The head of the 2 ← 0 band of ¹³⁸Ba¹²⁸Te

For the ¹Σ⁺ state of ¹³⁸Ba¹²⁸Te, let ρ = r/(2.934 Å) > 0 be the scaled bond length and z = 1 − 1/ρ. At rotational quantum number J, in cm⁻¹,

H_J = 0.02951(−d²/dρ² + J(J + 1)/ρ²) + V, V = 316900z² − 374000z³ − 762000z⁴ − 608000z⁵ + 32000000z⁶.

The constant B = 0.02951 belongs to the reduced mass 66.358 u. V was fitted to CCSD(T)/def2-TZVPP energies from 2.65 to 3.31 Å (rms error 2 cm⁻¹ about its unrounded minimum) and made to keep a single well outside that range; the rounded numbers define H_J.

Its eigenvalues are E(v, J), v = 0, 1, …. The R branch has lines R(J) = E(2, J + 1) − E(0, J). Find a J at which they stop rising and turn back, and prove it. All claims are about this model, not about experiment.

Bounds, including derived ones, are rounded outwards (lower ones down, upper ones up). Widths come from the rounded bounds, not all of which are printed.

An uncertified grid solution has rotational constants B₀ = 0.0294805 and B₂ = 0.0293615. With m = J + 1 the lines are then near 384.59 + 0.058842m − 0.000119m², highest at J ≈ 246.2. The centrifugal term −4Dm³, with D = 0.02951²/316900 = 2.75×10⁻⁹, moves this to 238.3, and the grid's own lines peak at J = 234. A proof needs opposite signs for

R(234) − R(233) = E(2, 235) − E(2, 234) − E(0, 234) + E(0, 233),
R(235) − R(234) = E(2, 236) − E(2, 235) − E(0, 235) + E(0, 234).

Upper bounds alone decide neither. Sharp lower bounds up to v = 2 need a rough one on v = 3. Sturm's theorem gives V ≥ 253800(z + 0.0003)² − 1 on z < 1. This Kratzer potential has the exact levels 253800·1.0003²·(1 − g/n²) − 1, with g = 253800/0.02951 = 8600474.42 and n = v + ½ + √(g + (J + ½)²). Hence E(3, 233) ≥ 2198.1 (n = 2945.437570), E(3, 234) ≥ 2211.7 (n = 2945.517108), E(3, 235) ≥ 2225.3 (n = 2945.596984) and E(3, 236) ≥ 2239.1 (n = 2945.677198).

At J = 235, the 3 functions ρ^(3242.6 + k) exp(−3220ρ), k = 0, 1, 2, have Ritz values θ = 1723.1059, 1912.4613, 2101.0768, rounded up. The residuals (H − θᵢ)φᵢ of the Ritz vectors have the Gram matrix

G ≈ [3.2517, −0.26209, −0.14177; −0.26209, 12.996, −0.58158; −0.14177, −0.58158, 32.227].

The distances to 2225.3 are d = 502.19, 312.84, 124.22. Lehmann's lower bounds are the eigenvalues of the matrix form of Temple's formula,

θᵢδᵢⱼ − Gᵢⱼ/√(dᵢdⱼ) ≈ [1723.0994, 0.0007, 0.0006; 0.0007, 1912.4197, 0.0030; 0.0006, 0.0030, 2100.8173],

namely E(0, 235) ≥ 1723.0993, E(1, 235) ≥ 1912.4197 and E(2, 235) ≥ 2100.8172.

The table's first two rows take their upper bounds from ρ^3242.6 to ρ^3244.6, times exp(−3220ρ), and each later row adds one power at either end. Widths of enclosures are relative to 2B = 0.05902, the spacing of lines near the band's origin. Bounds that are not printed are kept to 7 decimals. Lehmann's times leave out optimizing the Kratzer potential and the exponents.

lower bounds | width of E(0, 235) | width of E(2, 235) | R(234) − R(233) | R(235) − R(234) | time
Kratzer | 19000% | 79100% | [−58, 58] | [−58, 58] | 200 ms
Lehmann, 3 functions | 11% | 440% | [−0.27, 0.27] | [−0.27, 0.27] | 20 ms
Lehmann, 5 functions | 0.0020% | 438% | [−0.26, 0.26] | [−0.26, 0.26] | 30 ms
Lehmann, 7 functions | 0.00017% | 0.20% | [−0.00008, 0.00017] | [−0.00035, −0.00010] | 40 ms
Lehmann, 9 functions | 0.00017% | 0.0064% | [0.0000429, 0.0000505] | [−0.0002264, −0.0002183] | 40 ms
Lehmann, 11 functions | 0.00017% | 0.00017% | [0.0000467, 0.0000471] | [−0.0002225, −0.0002221] | 40 ms

Both signs are first decided with 9 functions. The last row gives

J | E(0, J) | E(2, J + 1) | R(J)
233 | [1695.7320108, 1695.7320109] | [2087.3636396, 2087.3636397] | [391.6316287, 391.6316289]
234 | [1709.3875056, 1709.3875057] | [2101.0191813, 2101.0191814] | [391.6316756, 391.6316758]
235 | [1723.1001391, 1723.1001392] | [2114.7315925, 2114.7315926] | [391.6314533, 391.6314535]

So the R branch of ¹³⁸Ba¹²⁸Te turns back at J = 234, about 7.04 cm⁻¹ above the band's origin. The rigid estimate 246.2 is 12 lines too late, and the corrected one, 238.3, is 4 lines too late.

Gaps and ratios use the printed bounds unless stated. Intermediate decimals and uncertified values are each rounded from full precision, but the formula for the lines and both estimates of J use the printed constants.